Which orbitals give the best lower bound from a few operators: 6 electrons in 5 orbitals of the molecule N=CN(N)O

The molecule CH₅N₃O (SMILES N=CN(N)O, with its heavy atoms numbered from the left). Bond lengths in Å: N3–O 1.41; O–H10 0.97. We keep 6 electrons in 5 localized RHF/6-31G orbitals, and freeze the other 34. Filled in the mean field: 1 = σ(O–H10), 2 = σ(N3–O), 3 = sp(O). Empty: 4 = σ*(N3–O), 5 = σ*(O–H10).

Let a_p and b_p remove an up and a down electron from orbital p, and E_pq = a_p†a_q + b_p†b_q. Then H = Σ h_pq E_pq + ½ Σ (pq|rs) (E_pq E_rs − δ_qr E_ps) is defined by these rounded integrals, with h_pq = h_qp and (pq|rs) = (qp|rs) = (rs|pq). Any others are set to zero. That can drop small repulsion integrals, apart from their mean field, which we add to h. With that and the rounding, this H is only a model of the active space. Energies are in millihartree.
h11 = −4056, h22 = −3799, h33 = −3953, h44 = −2851, h55 = −2603, h12 = −247, h13 = −313, h14 = 55, h15 = −638, h23 = −251, h24 = 621, h25 = 53, h34 = 37, h35 = 17, h45 = −54
(11|11) = 855, (11|22) = 533, (11|33) = 583, (11|44) = 521, (11|55) = 708, (22|22) = 749, (22|33) = 560, (22|44) = 707, (22|55) = 452, (33|33) = 905, (33|44) = 561, (33|55) = 516, (44|44) = 718, (44|55) = 444, (55|55) = 671
(12|12) = 33, (13|13) = 26, (14|14) = 30, (15|15) = 180, (23|23) = 38, (24|24) = 207, (25|25) = 18, (34|34) = 49, (35|35) = 38, (45|45) = 18
(11|12) = 17, (11|13) = 31, (11|14) = −14, (11|15) = 100, (11|23) = −14, (11|24) = −153, (11|25) = 20, (11|34) = 27, (11|35) = 49, (11|45) = 7, (22|12) = 48, (22|13) = −2, (22|14) = −39, (22|15) = 121, (22|23) = 42, (22|24) = −20, (22|25) = −10, (22|34) = −57, (22|35) = −26, (22|45) = 5, (33|12) = −16, (33|13) = 17, (33|14) = 25, (33|15) = 166, (33|23) = 14, (33|24) = −181, (33|25) = −45, (33|34) = 16, (33|35) = −44, (33|45) = 53, (44|12) = 35, (44|13) = 6, (44|14) = −29, (44|15) = 127, (44|23) = 25, (44|24) = 2, (44|25) = −13, (44|34) = −46, (44|35) = −19, (44|45) = 10, (55|13) = 11, (55|14) = −3, (55|15) = 14, (55|23) = −4, (55|24) = −121, (55|25) = 18, (55|34) = 17, (55|35) = 43, (55|45) = 10
(12|13) = −9, (12|14) = −29, (12|15) = 19, (12|23) = 8, (12|24) = −8, (12|25) = 14, (12|34) = −14, (12|35) = −5, (12|45) = −17, (13|14) = 12, (13|15) = 25, (13|23) = −18, (13|24) = −12, (13|25) = −3, (13|34) = 22, (13|35) = 21, (13|45) = 6, (14|15) = −8, (14|23) = −10, (14|25) = −15, (14|34) = 16, (14|35) = 6, (14|45) = 18, (15|23) = 3, (15|24) = −68, (15|25) = −18, (15|34) = 3, (15|35) = −16, (15|45) = 10, (23|24) = −19, (23|25) = −5, (23|34) = −39, (23|35) = −25, (24|25) = 2, (24|34) = −11, (24|35) = 4, (24|45) = −11, (25|34) = 2, (25|35) = 8, (25|45) = −16, (34|35) = 26, (34|45) = 3

E₀ is the lowest energy of this finite-basis H for 6 electrons with total spin 0. ⟨H⟩ is linear in the moments γ_pq = ⟨E_pq⟩ and Γ(pq|rs) = ⟨E_pq E_rs⟩ − δ_qr γ_ps, the spin-free one- and two-electron reduced density matrices (RDMs). As H is real, we can take the state to be real, with γ_pq = γ_qp and Γ(pq|rs) = Γ(rs|pq) = Γ(qp|sr). Minimizing ⟨H⟩ over all values of the moments that meet a chosen set of necessary conditions is a semidefinite program, and gives a lower bound (the variational 2-RDM method, or bootstrap).

Our operators are the excitations E_pq, the triplet excitations M_pq = √6 b_p†a_q, the singlet pairs S_pq = b_q a_p + b_p a_q, the triplet pairs T_pq = √6 a_q a_p, the hole pairs S† and T†, and c_p = √2 a_p and c†. The square roots only clear fractions. Averaging a state over all directions of its spin leaves γ and Γ unchanged, so we always do so, for trial states too. Then γ and Γ determine the averages of our operators' products. Normal ordering gives
⟨S_pq†S_rs⟩ = Γ(pr|qs) + Γ(ps|qr)
⟨T_pq†T_rs⟩ = Γ(pr|qs) − Γ(ps|qr)
For holes, add 2δ_pq w_rs + 2δ_rs w_pq − δ_ps w_rq − δ_rq w_ps to each Γ(pq|rs), where w = δ − γ.

The N-representability conditions that we impose are:
- Sum rules, two for the number of electrons and one for the total spin: Σ γ_pp = 6, Σ_r Γ(pq|rr) = 5γ_pq and Σ_r Γ(pr|rq) = −γ_pq.
- Box bounds: 0 ≤ γ_pp ≤ 2, 0 ≤ Γ(pp|qq) ≤ 4, and any other γ is within ±1 and Γ within ±2.
- ⟨A†A⟩ ≥ 0 for each single operator A above.
- The square O†O has ⟨O†O⟩ ≥ 0 for every real combination O of the operators in a chosen basis, so that their moment matrix ⟨A†B⟩ is positive semidefinite. It has a block for each type of operator, and the constant 1 counts as type E. Complete blocks give the P (S, T), Q (S†, T†) and G (E, M) conditions.

This H is small enough to diagonalize, so we do that first. To make a trial state, we take the main kets of the exact lowest state, and optimize and round their amplitudes. This trial state, which we don't normalize, gives an upper bound. In its kets, pq creates the singlet pair a_p†b_q† + a_q†b_p†, and pp creates a_p†b_p†.
ψ = 500|11 22 33⟩ − 58|11 33 44⟩ − 45|22 33 55⟩ − 12|11 22 44⟩ − 11|11 23 44⟩ − 11|13 22 55⟩ − 10|11 22 55⟩ + 8|15 24 33⟩ − 7|12 33 55⟩ − 6|11 22 45⟩ + 6|33 44 55⟩ − 5|12 33 45⟩ − 5|15 22 33⟩ − 5|22 33 44⟩ + 4|11 22 35⟩ − 4|11 33 55⟩ − 3|11 22 34⟩ − 3|12 33 44⟩ + 2|11 23 55⟩ + 2|13 22 44⟩ + 2|13 22 45⟩ + 2|22 33 45⟩ − |11 24 35⟩ + |13 44 55⟩
Its energy is U ≈ −14647.638, and its correlation energy, counted from its first ket, is 51. The orbitals hold 1.98, 1.97, 2.00, 0.03 and 0.02 electrons. By the gap we mean U minus the lower bound, and by a gain or loss a rise or fall of the lower bound. We also solve with complete blocks beforehand, and use that bound and E₀ to judge our progress and decide when to stop.

We start with these operators in the basis:
Complete blocks: E, M
The bound is then −14659.70.

A complete block is the same condition in any orbitals, but a few operators are not, and nor are the box bounds. We add up to 15 operators in these orbitals, and then start again in delocalized orbitals that span the same space. To set that budget, we made a first run in each set of orbitals, not shown here. Each could go past 15 operators while its gap was still large, but had to stop once it had 27 or more. They added 15 and 18 respectively. We took the smallest number, but at least 15. At each step we look for single operators or small groups that would rule out the current minimizer, and shortlist them, mainly by cheap estimates that use ψ. We try each candidate by solving again, and keep the one that raises the bound most per operator. Those that we show or work through are picked afterwards: the winner, and a sample that favours large gains and violations. Choices are made before rounding, and ties or very near ties are broken arbitrarily. Gains, losses and computed bounds follow from the rounded gaps, so a very small gain or loss shows as zero. Moments, matrix entries, weights and other diagnostics are each rounded from unrounded values, so they can disagree in the last digits, or show as zero when small. Numbers are computed in floating point unless they are called proved. Proved bounds are rounded outwards, and the windows between them come from the printed numbers, as do percentages. By the minimizer we mean the optimal moments, taken near their analytic centre if they aren't unique.

The dual solution is a certificate: it writes ⟨H⟩ as the bound plus nonnegative terms, such as weighted squares. A term's slack is its value in ψ, so the slacks add up to the gap and show where the bound, or ψ, falls short. In a tight certificate, an operator's square can therefore have a large weight only if the operator nearly annihilates ψ. A certificate's split into squares isn't unique, so squares that we quote in different places can come from different splits. If a square averages to −v at the minimizer, forcing it up to zero should raise the bound by about kv²/2, where k is its stiffness. A new operator often gains more than that, since it allows other squares too. One extra solve gives the stiffness of every square: 1/k = gᵀ(∇²Φ)⁻¹g, where g is the gradient of that average with respect to the independent moments, and Φ = −μ Σ log det is the interior-point solver's barrier, summed over the blocks and scalar inequalities, at the central path's point with μ = gap/200.

Step 1. The gap is 12.06. We try 22 candidates, and show 10.
Terms with most slack, taking at most one from each block: the square of E22 + 0.89 E11 + 0.86 E44 − 3.78 + … with weight 125 has 2.3; the square of M34 + 0.7 M35 + 0.6 M14 − 0.5 M32 + … with weight 41 has 1.6.
(a) The minimizer has Γ(25|25) = −0.17 (−0.02 in ψ; coefficient 18 in ⟨H⟩, counting every term with this moment) and Γ(35|35) = −0.14 (−0.04 in ψ; coefficient 38 in ⟨H⟩). For A = S22†, B = S33†, C = S44† and D = S55†,
⟨A†A⟩ = 4 − 4γ22 + 2Γ(22|22) = 0.05
⟨A†B⟩ = 2Γ(23|23) = −0.004, ⟨B†B⟩ = 4 − 4γ33 + 2Γ(33|33) = 0.01
⟨A†C⟩ = 2Γ(24|24) = −0.49, ⟨B†C⟩ = 2Γ(34|34) = −0.29, ⟨C†C⟩ = 4 − 4γ44 + 2Γ(44|44) = 3.92
⟨A†D⟩ = 2Γ(25|25) = −0.34, ⟨B†D⟩ = 2Γ(35|35) = −0.28, ⟨C†D⟩ = 2Γ(45|45) = 0.02, ⟨D†D⟩ = 4 − 4γ55 + 2Γ(55|55) = 3.93
So O = A + B + 0.2C + 0.2D has ⟨O†O⟩ = −0.19, against 0.13 in ψ.
Adding S22†, S33†, S44† and S55† would give the enlarged matrix the lowest eigenvalue −0.10, whose eigenvector's square has stiffness 850, which suggests a gain of 4.3. They gain 4.53.
(b) The minimizer has γ44 = 0.040 (0.032 in ψ) and γ13 = 0.0080 (0.0045 in ψ; coefficient −626 in ⟨H⟩). For A = T34† and B = T14†,
⟨A†A⟩ = 6 − 3γ33 − 3γ44 + Γ(33|44) − Γ(34|43) = 0
⟨A†B⟩ = −3γ13 + Γ(13|44) − Γ(14|43) = −0.015, ⟨B†B⟩ = 6 − 3γ11 − 3γ44 + Γ(11|44) − Γ(14|41) = 0.030
So O = A + 0.4B has ⟨O†O⟩ = −0.0072, against 0.0035 in ψ.
Adding T14† and T34† would give eigenvalue −0.0066 and stiffness 11000, so we expect 0.24. They gain 0.36.
(c) The minimizer has Γ(11|11) = 1.966 (1.976 in ψ) and Γ(15|15) = −0.22 (−0.18 in ψ; coefficient 180 in ⟨H⟩). For A = S11† and B = S55†,
⟨A†A⟩ = 4 − 4γ11 + 2Γ(11|11) = 0.040
⟨A†B⟩ = 2Γ(15|15) = −0.436, ⟨B†B⟩ = 4 − 4γ55 + 2Γ(55|55) = 3.93
So O = A + 0.1B has ⟨O†O⟩ = −0.0079, against 0.0010 in ψ.
Adding S11† and S55† would give eigenvalue −0.0080 and stiffness 8500, so we expect 0.27. They gain 0.62.
Gains from other candidates: S11, S22, S44 and S55 → 1.46; S11, S33, S44 and S55 → 0.78; S11†, S22†, S44† and S55† → 3.78; S11†, S33† and S55† → 2.04; T14†, T15† and T34† → 0.44; T14†, T34† and T35† → 0.58; T24† and T34† → 0.09.
We keep S22†, S33†, S44† and S55†. The new certificate has S55† in the square of S33† + 0.93 S22† + 0.15 S44† + 0.06 S55†, with weight 57, and its cross terms with S55† supply 13 of the coefficient 18 of Γ(25|25) in ⟨H⟩.

Step 2. The gap is 7.53. We try 22 candidates, and show 8.
Slack in each block or other part of the certificate, leaving out any that rounds to zero: single operators 0.2, E 4.5, M 2.4, S† 0.4.
(a) The minimizer has γ44 = 0.037 (0.032 in ψ) and γ55 = 0.027 (0.022 in ψ). For A = T24†, B = T35† and C = T14†,
⟨A†A⟩ = 6 − 3γ22 − 3γ44 + Γ(22|44) − Γ(24|42) = 0
⟨A†B⟩ = Γ(23|45) − Γ(25|43) = −0.0063, ⟨B†B⟩ = 6 − 3γ33 − 3γ55 + Γ(33|55) − Γ(35|53) = 0.002
⟨A†C⟩ = −3γ12 + Γ(12|44) − Γ(14|42) = −0.008, ⟨B†C⟩ = Γ(13|45) − Γ(15|43) = −0.005, ⟨C†C⟩ = 6 − 3γ11 − 3γ44 + Γ(11|44) − Γ(14|41) = 0.04
So O = A + 0.8B + 0.3C has ⟨O†O⟩ = −0.012, against 0.0052 in ψ.
Adding T14†, T24† and T35† would give eigenvalue −0.0073 and stiffness 5500, so we expect 0.15. They gain 0.27.
(b) The minimizer has Γ(14|14) = −0.14 (−0.02 in ψ; coefficient 30 in ⟨H⟩). For A = S11†, B = S22†, C = S44† and D = S55†,
⟨A†A⟩ = 4 − 4γ11 + 2Γ(11|11) = 0.039
⟨A†B⟩ = 2Γ(12|12) = 0.015, ⟨B†B⟩ = 4 − 4γ22 + 2Γ(22|22) = 0.061
⟨A†C⟩ = 2Γ(14|14) = −0.274, ⟨B†C⟩ = 2Γ(24|24) = −0.48, ⟨C†C⟩ = 4 − 4γ44 + 2Γ(44|44) = 3.92
⟨A†D⟩ = 2Γ(15|15) = −0.40, ⟨B†D⟩ = 2Γ(25|25) = −0.08, ⟨C†D⟩ = 2Γ(45|45) = 0.02, ⟨D†D⟩ = 4 − 4γ55 + 2Γ(55|55) = 3.94
So O = A + 0.7B + 0.2C + 0.1D has ⟨O†O⟩ = −0.048, against 0.047 in ψ.
Adding S11† would give eigenvalue −0.047 and stiffness 1100, so we expect 1.2. It gains 1.77.
Gains from other candidates: S11, S22 and S44 → 0.21; S13† → 0.24; S24† → 0.07; T14† and T24† → 0.09; T14†, T34† and T35† → 0.48; T15† and T24† → 0.05.
We keep S11†, which puts a singlet pair into σ(O–H10). To see why S11† and S55† go together, note that S11†|22 33 55⟩ = S55†|11 22 33⟩. These kets have amplitudes −45 and 500 in ψ, so they cancel in S11† + 0.09 S55†. Its square averages to 0.00058 in ψ, against 0.033 for S11† alone. The new certificate has S11† in the square of S11† + 0.27 S33† + 0.11 S55† + 0.06 S22† + …, with weight 107, and its cross terms with S11† supply 46 of the coefficient 180 of Γ(15|15) in ⟨H⟩.

Step 3. The gap is 5.76. We try 22 candidates, and show 8.
Terms with most slack: the square of E22 + 0.83 E44 + 0.6 E32 − 2.76 + … with weight 134 has 1.2; the square of M34 + 0.94 M35 − 0.62 M22 + 0.61 M11 + … with weight 31 has 0.8; the square of S11† + 0.59 S22† + 0.51 S33† + 0.12 S55† + … with weight 76 has 0.30.
(a) The minimizer has γ44 = 0.036 (0.032 in ψ) and γ45 = 0.0031 (0.0012 in ψ; coefficient −108 in ⟨H⟩). For A = T34†, B = T35† and C = T14†,
⟨A†A⟩ = 6 − 3γ33 − 3γ44 + Γ(33|44) − Γ(34|43) = 0.006
⟨A†B⟩ = −3γ45 + Γ(33|45) − Γ(34|53) = −0.009, ⟨B†B⟩ = 6 − 3γ33 − 3γ55 + Γ(33|55) − Γ(35|53) = 0.008
⟨A†C⟩ = −3γ13 + Γ(13|44) − Γ(14|43) = −0.020, ⟨B†C⟩ = Γ(13|45) − Γ(15|43) = −0.006, ⟨C†C⟩ = 6 − 3γ11 − 3γ44 + Γ(11|44) − Γ(14|41) = 0.05
So O = A + 0.7B + 0.4C has ⟨O†O⟩ = −0.014, against 0.0015 in ψ.
Adding T14†, T34† and T35† would give eigenvalue −0.0084 and stiffness 9300, so we expect 0.33. They gain 0.44.
(b) The minimizer has Γ(12|32) = −0.006 (0.001 in ψ; coefficient 16 in ⟨H⟩) and Γ(14|34) = −0.032 (−0.008 in ψ; coefficient 32 in ⟨H⟩). For A = S13†, B = S22† and C = S44†,
⟨A†A⟩ = 2 − γ11 − γ33 + Γ(11|33) + Γ(13|31) = 0.004
⟨A†B⟩ = 2Γ(12|32) = −0.012, ⟨B†B⟩ = 4 − 4γ22 + 2Γ(22|22) = 0.059
⟨A†C⟩ = 2Γ(14|34) = −0.06, ⟨B†C⟩ = 2Γ(24|24) = −0.47, ⟨C†C⟩ = 4 − 4γ44 + 2Γ(44|44) = 3.92
So O = A + B + 0.1C has ⟨O†O⟩ = −0.028, against 0.0026 in ψ.
Adding S13† would give eigenvalue −0.018 and stiffness 4400, so we expect 0.71. It gains 0.91.
(c) The minimizer has γ44 = 0.036 (0.032 in ψ). For A = T24† and B = T14†,
⟨A†A⟩ = 6 − 3γ22 − 3γ44 + Γ(22|44) − Γ(24|42) = 0
⟨A†B⟩ = −3γ12 + Γ(12|44) − Γ(14|42) = −0.0075, ⟨B†B⟩ = 6 − 3γ11 − 3γ44 + Γ(11|44) − Γ(14|41) = 0.05
So O = A + 0.1B has ⟨O†O⟩ = −0.0010, against 0.0011 in ψ.
Adding T14† and T24† would give eigenvalue −0.0010 and stiffness 79000, so we expect 0.04. They gain 0.07.
Gains from other candidates: S23† → 0.48; T13† and T24† → 0.02; T24† and T34† → 0.02; T24† and T35† → 0.07; T25†, T34† and T35† → 0.22.
We keep S13†, which puts a singlet pair into σ(O–H10) and sp(O). Since S13† puts an electron into the nearly full sp(O), it nearly annihilates ψ, and its square averages to only 0.0021 there. The new certificate has S13† in the square of S22† + 0.53 S13† + 0.44 S33† + 0.13 S44† + …, with weight 82, and its cross terms with S13† supply 23 of the coefficient 32 of Γ(14|34) in ⟨H⟩.

Step 4. The gap is 4.85. We try 22 candidates, and show 6.
Slack by part: single operators 0.13, E 2.88, M 1.48, S† 0.36.
The off-diagonal moments that lower the minimizer's energy most, relative to ψ, are Γ(15|15) = −0.189 (−0.178 in ψ; coefficient 180 in ⟨H⟩), Γ(34|35) = −0.06 (−0.02 in ψ; coefficient 52 in ⟨H⟩) and Γ(11|24) = 0.005 (−0.001 in ψ; coefficient −306 in ⟨H⟩).
add | lowest eigenvector of the enlarged matrix | eigenvalue −v | eigenvector's square in ψ | k | kv²/2 | gain
S11, S15, S24 | 0.7 S15 − 0.7 S24 + 0.008 S11 | −0.0010 | 0.0050 | 9700 | <0.01 | 0.01
S12†, S45† | 0.7 S33† − 0.6 S12† + 0.2 S13† + 0.08 S45† + … | −0.016 | 0.0036 | 4300 | 0.55 | 0.91
S45† | 0.9 S33† + 0.3 S13† + 0.1 S22† + 0.07 S45† + … | −0.0065 | 0.0038 | 12000 | 0.25 | 0.48
T14†, T24† | T24† + 0.1 T14† | −0.00082 | 0.0010 | 98000 | 0.03 | 0.05
T14†, T34†, T35† | 0.7 T34† + 0.6 T35† + 0.2 T14† | −0.0085 | 0.0011 | 8400 | 0.30 | 0.35
T24†, T34† | 0.9 T24† − 0.3 T34† | −0.00061 | 0.0013 | 47000 | 0.01 | 0.02
We keep S45†, which puts a singlet pair into σ*(N3–O) and σ*(O–H10).

In tables, O combines the new operators, and perhaps some already in the basis, so that its square has a negative average at the minimizer.

Steps 5 to 9, showing only what we keep:
step | gap | add | O | ⟨O†O⟩ | in ψ | gain
5 | 4.37 | S12† | S12† − 0.9 S33† + 0.4 S11† − 0.1 S45† | −0.014 | 0.0055 | 0.43
6 | 3.94 | S24† | S11† − S24† + 0.1 S55† | −0.013 | 0.0050 | 0.23
7 | 3.71 | S15† | S15† − S24† | −0.010 | 0.0056 | 0.26
8 | 3.45 | S23† | S23† + 0.9 S11† + 0.1 S55† | −0.013 | 0.0017 | 0.18
9 | 3.27 | T14†, T15†, T24†, T25† | T24† − 0.8 T15† + 0.3 T14† − 0.1 T25† | −0.010 | 0.0006 | 0.29

At step 9 we also tried adding many operators at once and pruning them, but got no better small group. With 15 operators added, the bound is −14650.613 and the gap is 2.975.

The sum-of-squares certificate for the conditions that we chose, rounded to rational numbers and verified in exact arithmetic, proves E₀ ≥ −14650.613. These are some of its main squares:
weight | operator | slack
482 | E24 − 0.18 E15 + 0.17 E22 − 0.31 + … | 0.21
449 | E15 − 0.23 E55 − 0.19 E11 + 0.4 + … | 0.17
101 | M24 − 0.3 M44 − 0.25 M22 − 0.21 M15 + … | 0.11
Since E24 puts an electron into the nearly full σ(N3–O), it nearly annihilates ψ, and its square averages to only 0.031 there.
The sum E11 + E55 counts the electrons in σ(O–H10) and σ*(O–H10) together, and that number fluctuates much less than its parts: its variance is 0.0042 in ψ, against 0.042 for E55 alone.

With the trial state, we have proved −14650.613 ≤ E₀ ≤ −14647.638, a window of 2.975, or 5.8% of ψ's correlation energy. Our earlier diagonalization gave E₀ ≈ −14647.870, so the lower bound is off by 2.743 and the upper by 0.232.

Now take delocalized orbitals. In terms of the first set of orbitals χ, they are:
1 = σ(O–H10) + σ(N3–O) + sp(O) ≈ 0.67χ1 + 0.52χ2 + 0.52χ3
2 = σ(O–H10) − σ(N3–O) ≈ 0.61χ1 − 0.79χ2
3 = σ(O–H10) + σ(N3–O) − sp(O) ≈ 0.42χ1 + 0.31χ2 − 0.85χ3
4 = σ*(N3–O) − σ*(O–H10) ≈ 0.88χ4 − 0.48χ5
5 = σ*(N3–O) + σ*(O–H10) ≈ 0.48χ4 + 0.88χ5
The integrals are rounded afresh, so E₀ may change a little:
h11 = −4489, h22 = −3656, h33 = −3664, h44 = −2749, h55 = −2704, h12 = −54, h13 = 72, h14 = 523, h15 = −163, h23 = −38, h24 = −199, h25 = −596, h34 = 288, h35 = −149, h45 = −134
(11|11) = 742, (11|22) = 642, (11|33) = 663, (11|44) = 608, (11|55) = 608, (22|22) = 622, (22|33) = 577, (22|44) = 573, (22|55) = 579, (33|33) = 733, (33|44) = 529, (33|55) = 569, (44|44) = 615, (44|55) = 520, (55|55) = 624
(12|12) = 143, (13|13) = 116, (14|14) = 104, (15|15) = 62, (23|23) = 44, (24|24) = 99, (25|25) = 138, (34|34) = 56, (35|35) = 64, (45|45) = 93
(11|12) = 15, (11|13) = 13, (11|14) = −141, (11|15) = 42, (11|23) = 16, (11|24) = 43, (11|25) = 132, (11|34) = −70, (11|35) = 36, (11|45) = 21, (22|12) = 6, (22|13) = 12, (22|14) = −64, (22|15) = 36, (22|23) = 2, (22|24) = 10, (22|25) = 83, (22|34) = −23, (22|35) = 22, (22|45) = 36, (33|12) = 20, (33|13) = −87, (33|14) = −91, (33|15) = 24, (33|23) = 11, (33|24) = 55, (33|25) = 142, (33|34) = −83, (33|35) = 41, (33|45) = 26, (44|12) = −52, (44|13) = 48, (44|14) = −77, (44|15) = 31, (44|23) = −16, (44|24) = −34, (44|25) = 39, (44|34) = −14, (44|35) = 44, (44|45) = 65, (55|12) = 70, (55|13) = 11, (55|14) = −63, (55|15) = 18, (55|23) = 35, (55|24) = 60, (55|25) = 68, (55|34) = −27, (55|35) = −19, (55|45) = −34
(12|13) = 6, (12|14) = 7, (12|15) = 35, (12|23) = 22, (12|24) = 54, (12|25) = 18, (12|34) = −31, (12|35) = −63, (12|45) = −82, (13|14) = −14, (13|15) = 7, (13|23) = 8, (13|24) = −27, (13|25) = −63, (13|34) = 18, (13|35) = −18, (13|45) = −27, (14|15) = −6, (14|23) = −19, (14|24) = −41, (14|25) = −72, (14|34) = 50, (14|35) = −27, (14|45) = 4, (15|23) = −27, (15|24) = −27, (15|25) = 38, (15|34) = −22, (15|45) = 14, (23|24) = 32, (23|45) = −39, (24|25) = 40, (24|34) = −35, (24|35) = −34, (24|45) = −56, (25|34) = −61, (25|35) = 34, (25|45) = 25, (34|35) = −3, (34|45) = 12, (35|45) = 50

As before, we first diagonalize H, solve with complete blocks, and make a trial state:
ψ = 500|11 22 33⟩ − 36|11 33 55⟩ − 31|11 33 44⟩ − 20|11 22 44⟩ − 20|11 22 55⟩ − 17|22 33 44⟩ − 14|11 23 45⟩ + 14|13 22 44⟩ − 13|11 23 44⟩ − 11|11 33 45⟩ − 11|12 33 44⟩ + 10|11 23 55⟩ − 9|12 33 45⟩ − 9|22 33 55⟩ + 8|12 33 55⟩ − 6|13 22 45⟩ + 6|14 25 33⟩ + 5|11 22 34⟩ + 5|11 25 34⟩ + 4|11 44 55⟩ − 3|13 44 55⟩ + 3|33 44 55⟩
Its energy is U ≈ −14649.487, and its correlation energy, counted from its first ket, is 50. The orbitals hold 1.99, 1.97, 1.98, 0.03 and 0.03 electrons.

With the same starting basis, the bound is −14661.84.

Step 1. The gap is 12.35. We try 22 candidates, and show 10.
Terms with most slack: the square of E13 − 0.8 E55 − 0.78 E25 + 2.39 + … with weight 86 has 2.3; the square of M15 + 0.65 M12 − 0.63 M35 + 0.61 M14 + … with weight 39 has 1.6.
(a) The minimizer has Γ(24|24) = −0.22 (−0.12 in ψ; coefficient 99 in ⟨H⟩) and Γ(25|25) = −0.23 (−0.14 in ψ; coefficient 138 in ⟨H⟩). For A = S22†, B = S11†, C = S44† and D = S55†,
⟨A†A⟩ = 4 − 4γ22 + 2Γ(22|22) = 0.05
⟨A†B⟩ = 2Γ(12|12) = 0.002, ⟨B†B⟩ = 4 − 4γ11 + 2Γ(11|11) = 0.01
⟨A†C⟩ = 2Γ(24|24) = −0.43, ⟨B†C⟩ = 2Γ(14|14) = −0.27, ⟨C†C⟩ = 4 − 4γ44 + 2Γ(44|44) = 3.92
⟨A†D⟩ = 2Γ(25|25) = −0.46, ⟨B†D⟩ = 2Γ(15|15) = −0.26, ⟨C†D⟩ = 2Γ(45|45) = 0.02, ⟨D†D⟩ = 4 − 4γ55 + 2Γ(55|55) = 3.93
So O = A + 0.8B + 0.2C + 0.2D has ⟨O†O⟩ = −0.15, against 0.10 in ψ.
Adding S11†, S22†, S44† and S55† would give eigenvalue −0.10 and stiffness 780, so we expect 3.9. They gain 4.50.
(b) The minimizer has γ55 = 0.035 (0.025 in ψ). For A = T15†, B = T35† and C = T14†,
⟨A†A⟩ = 6 − 3γ11 − 3γ55 + Γ(11|55) − Γ(15|51) = 0.005
⟨A†B⟩ = −3γ13 + Γ(13|55) − Γ(15|53) = 0.019, ⟨B†B⟩ = 6 − 3γ33 − 3γ55 + Γ(33|55) − Γ(35|53) = 0.021
⟨A†C⟩ = −3γ45 + Γ(11|45) − Γ(14|51) = −0.002, ⟨B†C⟩ = Γ(13|45) − Γ(15|43) = 0.007, ⟨C†C⟩ = 6 − 3γ11 − 3γ44 + Γ(11|44) − Γ(14|41) = 0
So O = A − 0.8B + 0.7C has ⟨O†O⟩ = −0.023, against 0.0036 in ψ.
Adding T14†, T15† and T35† would give eigenvalue −0.010 and stiffness 6700, so we expect 0.34. They gain 0.44.
Gains from other candidates: S22, S33 and S44 → 0.34; S22, S33, S44 and S55 → 1.55; S11† and S55† → 0.29; S22†, S33†, S44† and S55† → 2.98; S22†, S44† and S55† → 1.73; S33† and S44† → 0.47; S33†, S44† and S55† → 2.27; T15† and T24† → 0.20.
We keep S11†, S22†, S44† and S55†. Note that S22†|11 33 55⟩ = S55†|11 22 33⟩. These kets have amplitudes −36 and 500 in ψ, so they cancel in S22† + 0.072 S55†. Its square averages to 0.019 in ψ, against 0.040 for S22† alone. The new certificate has S55† in the square of S11† + 0.64 S22† + 0.1 S44† + 0.09 S55†, with weight 79, and its cross terms with S55† supply 27 of the coefficient 62 of Γ(15|15) in ⟨H⟩.

Step 2. The gap is 7.85. We try 23 candidates, and show 8.
Slack by part: E 4.6, M 2.8, S† 0.5.
Terms with most slack: the square of E12 − 0.89 E13 + 0.8 E55 − 1.12 + … with weight 99 has 1.6; the square of M35 − 0.95 M15 + 0.69 M34 − 0.59 M23 + … with weight 22 has 1.0; the square of S11† + 0.64 S22† + 0.1 S44† + 0.09 S55† with weight 79 has 0.5.
(a) The minimizer has Γ(34|34) = −0.18 (−0.08 in ψ; coefficient 56 in ⟨H⟩) and Γ(35|35) = −0.15 (−0.08 in ψ; coefficient 64 in ⟨H⟩). For A = S33†, B = S22†, C = S44† and D = S55†,
⟨A†A⟩ = 4 − 4γ33 + 2Γ(33|33) = 0.030
⟨A†B⟩ = 2Γ(23|23) = 0.020, ⟨B†B⟩ = 4 − 4γ22 + 2Γ(22|22) = 0.060
⟨A†C⟩ = 2Γ(34|34) = −0.37, ⟨B†C⟩ = 2Γ(24|24) = −0.31, ⟨C†C⟩ = 4 − 4γ44 + 2Γ(44|44) = 3.92
⟨A†D⟩ = 2Γ(35|35) = −0.30, ⟨B†D⟩ = 2Γ(25|25) = −0.36, ⟨C†D⟩ = 2Γ(45|45) = 0.02, ⟨D†D⟩ = 4 − 4γ55 + 2Γ(55|55) = 3.93
So O = A + 0.7B + 0.1C + 0.1D has ⟨O†O⟩ = −0.062, against 0.0034 in ψ.
Adding S33† would give eigenvalue −0.055 and stiffness 750, so we expect 1.1. It gains 1.47.
(b) The minimizer has γ44 = 0.035 (0.030 in ψ) and Γ(33|44) = 0.028 (0.042 in ψ). For A = T34† and B = T15†,
⟨A†A⟩ = 6 − 3γ33 − 3γ44 + Γ(33|44) − Γ(34|43) = 0.0037
⟨A†B⟩ = Γ(13|54) − Γ(14|53) = 0.0101, ⟨B†B⟩ = 6 − 3γ11 − 3γ55 + Γ(11|55) − Γ(15|51) = 0.0198
So O = A − 0.5B has ⟨O†O⟩ = −0.0015, against 0.017 in ψ.
Adding T15† and T34† would give eigenvalue −0.0012 and stiffness 5100, so we expect less than 0.01. They gain 0.00.
Gains from other candidates: S22, S33 and S55 → 0.00; S12† → 0.38; S13† → 0.25; S25† → 0.06; S34† → 0.08; T15†, T25† and T34† → 0.48.
We keep S33†.

Step 3. The gap is 6.38. We try 14 candidates, and show 7.
(a) The minimizer has Γ(12|32) = 0.010 (0.002 in ψ; coefficient 44 in ⟨H⟩) and Γ(13|33) = −0.003 (−0.007 in ψ; coefficient −174 in ⟨H⟩). For A = S13†, B = S22†, C = S33† and D = S55†,
⟨A†A⟩ = 2 − γ11 − γ33 + Γ(11|33) + Γ(13|31) = 0.0067
⟨A†B⟩ = 2Γ(12|32) = 0.019, ⟨B†B⟩ = 4 − 4γ22 + 2Γ(22|22) = 0.059
⟨A†C⟩ = −2γ13 + 2Γ(13|33) = 0.014, ⟨B†C⟩ = 2Γ(23|23) = 0.031, ⟨C†C⟩ = 4 − 4γ33 + 2Γ(33|33) = 0.031
⟨A†D⟩ = 2Γ(15|35) = 0.046, ⟨B†D⟩ = 2Γ(25|25) = −0.30, ⟨C†D⟩ = 2Γ(35|35) = −0.22, ⟨D†D⟩ = 4 − 4γ55 + 2Γ(55|55) = 3.93
So O = A − 0.4B − 0.4C − 0.06D has ⟨O†O⟩ = −0.012, against 0.0051 in ψ.
Adding S13† would give eigenvalue −0.013 and stiffness 6900, so we expect 0.58. It gains 0.81.
(b) The minimizer has γ55 = 0.030 (0.025 in ψ) and Γ(13|55) = −0.001 (−0.005 in ψ; coefficient 22 in ⟨H⟩). For A = T15†, B = T35† and C = T14†,
⟨A†A⟩ = 6 − 3γ11 − 3γ55 + Γ(11|55) − Γ(15|51) = 0.020
⟨A†B⟩ = −3γ13 + Γ(13|55) − Γ(15|53) = 0.031, ⟨B†B⟩ = 6 − 3γ33 − 3γ55 + Γ(33|55) − Γ(35|53) = 0.029
⟨A†C⟩ = −3γ45 + Γ(11|45) − Γ(14|51) = 0.002, ⟨B†C⟩ = Γ(13|45) − Γ(15|43) = 0.010, ⟨C†C⟩ = 6 − 3γ11 − 3γ44 + Γ(11|44) − Γ(14|41) = 0.004
So O = A − B + 0.6C has ⟨O†O⟩ = −0.021, against 0.0031 in ψ.
Adding T14†, T15† and T35† would give eigenvalue −0.0092 and stiffness 9500, so we expect 0.40. They gain 0.44.
Gains from other candidates: S12† → 0.08; S14† → 0.06; S24† → 0.03; S45† → 0.25; T15†, T34† and T35† → 0.42.
We keep S13†.

Step 4. The gap is 5.57. We try 16 candidates, and show 7.
Slack by part: E 3.3, M 1.7, S† 0.6.
Terms with most slack: the square of E12 + 0.76 E55 − 0.49 E13 − 1.23 + … with weight 158 has 1.0; the square of S11† − 0.93 S13† + 0.69 S33† + 0.67 S22† + … with weight 59 has 0.5; the square of M15 + 0.88 M32 + 0.69 M23 + 0.65 M55 + … with weight 29 has 0.45.
add | eigenvector | −v | in ψ | k | kv²/2 | gain
S14† | 0.7 S11† − 0.6 S14† + 0.4 S22† + 0.3 S33† + … | −0.0023 | 0.0037 | 16000 | 0.04 | 0.07
S23† | 0.7 S23† + 0.4 S22† + 0.4 S11† + 0.4 S33† + … | −0.0045 | 0.0034 | 8200 | 0.08 | 0.13
S24† | 0.6 S11† − 0.5 S13† + 0.4 S22† + 0.3 S24† + … | −0.0010 | 0.0039 | 19000 | 0.01 | 0.03
S34† | 0.7 S11† − 0.4 S34† + 0.4 S22† + 0.3 S33† + … | −0.0019 | 0.0043 | 13000 | 0.02 | 0.06
S45† | 0.6 S22† − 0.5 S13† + 0.5 S11† + 0.07 S45† + … | −0.010 | 0.0040 | 11000 | 0.55 | 1.07
T15†, T35† | 0.7 T15† − 0.7 T35† | −0.0056 | 0.0016 | 13000 | 0.20 | 0.23
T24†, T25†, T34† | 0.7 T34† − 0.6 T25† − 0.5 T24† | −0.0069 | 0.0027 | 6700 | 0.16 | 0.19
We keep S45†.

Step 5. The gap is 4.50. We try 22 candidates, and show 8.
add | eigenvector | −v | in ψ | k | kv²/2 | gain
S14† | 0.6 S14† − 0.6 S11† − 0.4 S33† − 0.3 S22† + … | −0.0030 | 0.0032 | 13000 | 0.06 | 0.10
S14†, S25† | 0.5 S14† − 0.5 S11† − 0.5 S25† − 0.4 S33† + … | −0.010 | 0.0035 | 7100 | 0.36 | 0.44
S14†, S25†, S34† | 0.5 S25† + 0.5 S11† − 0.4 S14† − 0.4 S34† + … | −0.012 | 0.0035 | 4600 | 0.33 | 0.49
S23† | 0.9 S23† − 0.3 S22† − 0.3 S11† + 0.08 S33† + … | −0.0061 | 0.00032 | 9500 | 0.18 | 0.33
S25† | 0.6 S11† + 0.5 S25† + 0.4 S33† − 0.4 S13† + … | −0.0052 | 0.0049 | 8900 | 0.12 | 0.24
T14†, T24†, T25† | 0.9 T14† − 0.3 T24† − 0.3 T25† | −0.0047 | 0.0019 | 21000 | 0.23 | 0.24
T15†, T35† | 0.8 T15† − 0.7 T35† | −0.0028 | 0.0016 | 12000 | 0.05 | 0.06
T24†, T25†, T34† | 0.7 T34† − 0.6 T25† − 0.5 T24† | −0.0057 | 0.0025 | 5400 | 0.09 | 0.08
We keep S23†. Note that S23†|11 23 45⟩ = −2 S45†|11 22 33⟩ and S23†|11 25 34⟩ = S45†|11 22 33⟩. In ψ, |11 23 45⟩, |11 25 34⟩ and |11 22 33⟩ have amplitudes −14, 5 and 500, so they cancel in S23† − 0.066 S45†. Its square averages to 0.0042 in ψ, against 0.013 for S23† alone. The new certificate has S23† in the square of S23† − 0.23 S22† − 0.06 S45† − 0.04 S44† + …, with weight 120, and its cross terms with S23† supply −17 of the coefficient −70 of Γ(24|34) in ⟨H⟩.

Steps 6 to 11, showing only what we keep:
step | gap | add | O | ⟨O†O⟩ | in ψ | gain
6 | 4.17 | S14†, S25† | S14† − 0.7 S25† − 0.4 S33† | −0.010 | 0.0086 | 0.45
7 | 3.72 | S12† | S12† + 0.2 S22† + 0.04 S55† − 0.03 S45† | −0.0014 | 0.00095 | 0.14
8 | 3.58 | S24† | S14† − 0.6 S25† − 0.4 S11† + 0.4 S13† − 0.4 S24† | −0.0025 | 0.0048 | 0.11
9 | 3.47 | S35† | S14† − 0.6 S25† − 0.6 S35† − 0.2 S23† | −0.0015 | 0.0038 | 0.06
10 | 3.41 | S15† | S15† − 0.9 S35† + 0.3 S24† | −0.00092 | 0.0014 | 0.07
11 | 3.34 | S34† | S25† − S34† − 0.8 S14† + 0.6 S24† + 0.5 S15† | −0.0030 | 0.0088 | 0.05

With 15 operators added, the bound is −14652.78 and the gap is 3.29.

The sum-of-squares certificate for the conditions that we chose, rounded to rational numbers and verified in exact arithmetic, proves E₀ ≥ −14652.79. These are some of its main squares:
weight | operator | slack
327 | E12 − 0.61 E45 + 0.37 E55 + 0.32 E23 + … | 0.69
271 | E25 − 0.6 E14 − 0.43 E34 + 0.34 E35 + … | 0.35
54 | M25 − 0.88 M14 + 0.43 M15 + 0.29 M35 + … | 0.10

With the trial state, we have proved −14652.79 ≤ E₀ ≤ −14649.48, a window of 3.31, or 6.6% of ψ's correlation energy. Our earlier diagonalization gave E₀ ≈ −14649.85, so the lower bound is off by 2.94 and the upper by 0.37.

Each set of orbitals has its own trial state, and complete blocks would leave them gaps of 1.943 and 2.124. So to compare them, we give how far each gap is above that:
operators added, at most | localized orbitals | delocalized orbitals
0 | 10.12 | 10.23
3 | 10.12 | 10.23
6 | 2.91 | 3.45
9 | 1.77 | 2.05
12 | 1.33 | 1.35
15 | 1.032 | 1.17